A strict-correlation bound on the ground state of two electrons hopping on 6 sites of a square lattice

A finite lattice model has two spin-polarized electrons, at most one per site. The sites are A (1,0), B (2,0), C (0,1), D (1,1), E (2,1), F (1,2):

    A B
  C D E
    F

The screened pair energy 120 exp(−r/3)/r is rounded to w = 86, 53, 31, 25 at squared distances r² = 1, 2, 4, 5. A neutralizing background, −(1/3)Σ_j w_ij, gives the rounded site energies v = A −103, B −92, C −83, D −132, E −103, F −83. With n_i counting the particles on site i, the Hamiltonian is Ĥ = T + Σ v_i n_i + W, where W is the total repulsion and T hops with amplitude −t = −30 along the bonds AB, AD, BE, CD, DE, DF. E₀ is its lowest eigenvalue.

Bounds are rounded outwards (lower ones down, upper ones up). Gaps come from the printed numbers.

The pair energies are
   B  C  D  E  F
A 86 53 86 53 31
B    25 53 86 25
C       86 31 53
D          86 86
E             53

Upper bounds. Without hopping, the best configuration (list of occupied sites) is BD, with repulsion 53 and site energy −224, so E₀ ≤ −171. A trial vector from diagonalizing 15 states gives E₀ ≤ −247.50, with ⟨n⟩ = A 0.21, B 0.59, C 0.21, D 0.58, E 0.21, F 0.21 (rounding makes them total 2.01). Gaps are relative to the 76.50 that hopping gains.

Lower bounds. For any potential u, Ĥ = (T + Σ (v_i + u_i) n_i) + (W − Σ u_i n_i). The first part describes free fermions, and is at least the sum of its lowest filled levels, which are rounded down here. The second is classical, and is at least its minimum over the 15 configurations.
1. Take u = 0. The filled levels sum to −181.29 − 124.14 = −305.43. The classical minimum is 25, at BC (tied with BF). So E₀ ≥ −280.43 (gap 43%).
2. Take u = −v, which leaves bare hopping. The filled levels sum to −68.65 − 26.23 = −94.88. The classical minimum is 53 − 224 = −171, at BD. So E₀ ≥ −265.88 (gap 24%).
3. Take the mean field of the trial occupations, Σ_{j≠i} w_ij ⟨n_j⟩, rounded and shifted: u = (52, 0, 16, 27, 52, 16). The filled levels sum to −151.74 − 109.17 = −260.91. The classical minimum is 53 − 104 = −51, at AE. So E₀ ≥ −311.91 (gap 84%).
4. Maximize over u, which is Kohn–Sham theory with the strictly correlated functional, and round: u = (22, 4, 0, 40, 22, 0). The filled levels sum to −155.08 − 112.17 = −267.25. The classical minimum is 53 − 44 = 9, at AE (tied with AF, BD and CE). So E₀ ≥ −258.25 (gap 14%).

Before u is rounded, mixtures of the free ground states and of the classical minima share one density, A 0.23, B 0.55, C 0.22, D 0.55, E 0.23, F 0.22 (uncertified). The determinant of the filled levels is itself a trial state, with energy at most −246.1. The gap of 10.75 has two sources: the trial vector lies 1.15 above step 4's sum of levels and 9.60 above its classical minimum. Eight of the vector's likeliest configurations are
configuration | repulsion W | Σu | W − Σu above its minimum | probability
BD | 53 | 44 | 0 | 0.355
BC | 25 | 4 | 12 | 0.100
BF | 25 | 4 | 12 | 0.100
AD | 86 | 62 | 15 | 0.098
DE | 86 | 62 | 15 | 0.098
AF | 31 | 22 | 0 | 0.058
CE | 31 | 22 | 0 | 0.058
AC | 53 | 22 | 22 | 0.038

Changing the hopping, with u optimized anew and each gap relative to that hopping's gain:
t | E₀ ≥, with u = 0 | E₀ ≥, best u | E₀ ≤ | gap
2 | −210.9 | −173.33 | −171.86 | 171%
5 | −214.8 | −180.87 | −176.10 | 94%
15 | −237.5 | −211.18 | −201.99 | 30%
30 | −280.5 | −258.25 | −247.50 | 14%
50 | −341.6 | −321.34 | −309.90 | 8.2%
200 | −813.4 | −795.52 | −783.25 | 2.0%